Seven particles with softened gravity: the lowest level of each permutation symmetry

Seven particles of equal mass move in the three-dimensional continuum at zero total momentum, with H = Σpᵢ²/2m + Σv(rᵢⱼ) over 21 pairs and v(r) = −erf(r)/r. Units are ħ = m = 1. Functions of their positions are sorted by Young diagrams, from the symmetric [7] to the antisymmetric [1,1,1,1,1,1,1]. Bound the bottom E of the spectrum for each diagram. Which orderings follow?

Bounds and ranges are rounded outwards (lower ends down, upper ends up). Gaps come from the printed numbers.

Pairs. At zero total momentum H is the sum over pairs of ap² + v with a = 2/7 (Hall–Post), so an even pair is above that operator's lowest even level, and an odd pair above its lowest odd one (0 if there is none). These are at least −0.4462 and −0.2038. On average, even pairs outnumber odd ones by the diagram's content, Σ(column − row).
Stars. H is also half the sum, over each choice of a central particle, of the others moving independently around it in ap² + v with a = 1/6 (Lévy-Leblond). They must fill its levels as if each column of the diagram were one kind of fermion. Let Fₙ be the sum of the lowest n states; labels such as 1p count the levels within a partial wave. A column of length n then contributes [(7 − n)Fₙ + nFₙ₋₁]/2. The lowest states are at or above −0.5578 (1s), −0.3087 (1p ×3), −0.2258 (2s) and −0.1636 (1d ×5).
diagram | content | even, odd pairs | pairs: E ≥
[7] | 21 | 21, 0 | −9.371
[6,1] | 14 | 17.5, 3.5 | −8.522
[5,2] | 9 | 15, 6 | −7.916
[5,1,1] | 7 | 14, 7 | −7.674
[4,3] | 6 | 13.5, 7.5 | −7.553
[4,2,1] | 3 | 12, 9 | −7.189
[4,1,1,1] | 0 | 10.5, 10.5 | −6.825
[3,3,1] | 1 | 11, 10 | −6.947
[3,2,2] | −1 | 10, 11 | −6.704
[3,2,1,1] | −3 | 9, 12 | −6.462
[3,1,1,1,1] | −7 | 7, 14 | −5.977
[2,2,2,1] | −6 | 7.5, 13.5 | −6.098
[2,2,1,1,1] | −9 | 6, 15 | −5.735
[2,1,1,1,1,1] | −14 | 3.5, 17.5 | −5.129
[1,1,1,1,1,1,1] | −21 | 0, 21 | −4.280
Stars beat pairs for none of these; for [1,1,1,1,1,1,1] they give 3.5 F₆ ≥ −6.557.

Upper bounds come from one determinant for each column, a product that has exactly that symmetry because the columns fill nested sets of oscillator orbitals, the lowest being exp(−r²/2s), filled in the order x, y, z, xx, xy, xz, yy, …. With Q quanta, their internal kinetic energy is (Q + 9)/2s, and their potential energy is a sum of Talmi integrals Iₖ, the means of v in the densities r²ᵏ exp(−r²/2s). As v is concave in r², any tangent α + λr² lies above it, and that solvable problem bounds E from the same side (envelope theory). The gap to the best lower bound is relative to the size of the lower bound.
diagram | Q | ⟨V⟩ | s | E ≤ | envelope: E ≤ | gap
[7] | 0 | 21I₀ | 0.987 | −9.181 | −7.545 | 2.0%
[6,1] | 1 | (35/2)I₀ + (7/2)I₁ | 1.1 | −8.195 | −6.398 | 3.8%
[5,2] | 2 | (59/4)I₀ + (11/2)I₁ + (3/4)I₂ | 1.24 | −7.307 | −5.409 | 7.7%
[5,1,1] | 2 | 14I₀ + 7I₁ | 1.23 | −7.261 | −5.409 | 5.4%
[4,3] | 3 | (51/4)I₀ + 6I₁ + (9/4)I₂ | 1.39 | −6.518 | −4.583 | 14%
[4,2,1] | 3 | (23/2)I₀ + (17/2)I₁ + I₂ | 1.39 | −6.440 | −4.583 | 10%
[4,1,1,1] | 3 | (21/2)I₀ + (21/2)I₁ | 1.39 | −6.377 | −4.583 | 6.6%
[3,3,1] | 4 | (39/4)I₀ + (17/2)I₁ + (11/4)I₂ | 1.58 | −5.718 | −3.913 | 18%
[3,2,2] | 4 | 9I₀ + 10I₁ + 2I₂ | 1.57 | −5.670 | −3.913 | 15%
[3,2,1,1] | 4 | (33/4)I₀ + (23/2)I₁ + (5/4)I₂ | 1.57 | −5.622 | −3.913 | 13%
[3,1,1,1,1] | 5 | (27/4)I₀ + (109/8)I₁ − 2I₂ + (21/8)I₃ | 1.78 | −5.041 | −3.374 | 16%
[2,2,2,1] | 5 | 6I₀ + (25/2)I₁ + (5/2)I₂ | 1.79 | −4.918 | −3.374 | 19%
[2,2,1,1,1] | 6 | (81/16)I₀ + (231/16)I₁ − (33/16)I₂ + (57/16)I₃ | 2.04 | −4.447 | −2.939 | 22%
[2,1,1,1,1,1] | 7 | (25/8)I₀ + (67/4)I₁ − (35/8)I₂ + (11/2)I₃ | 2.34 | −3.909 | −2.583 | 24%
[1,1,1,1,1,1,1] | 9 | (157/8)I₁ − (31/4)I₂ + (73/8)I₃ | 3.15 | −2.999 | −2.041 | 30%

What follows. The bounds order 72 of the 105 pairs of diagrams, through chains of these steps: [7] is below [6,1]; [6,1] is below [5,2], [5,1,1] and [4,3]; [5,2] and [5,1,1] are below [4,2,1], [4,1,1,1], [3,3,1], [3,2,2] and [3,2,1,1]; [4,3] is below [3,2,1,1], [3,1,1,1,1], [2,2,2,1] and [2,2,1,1,1]; [4,2,1] and [4,1,1,1] are below [3,1,1,1,1], [2,2,2,1], [2,2,1,1,1] and [2,1,1,1,1,1]; [3,3,1], [3,2,2] and [3,2,1,1] are below [2,1,1,1,1,1] and [1,1,1,1,1,1,1]; and more. The step from [7] to [6,1] costs between 0.65 and 1.18.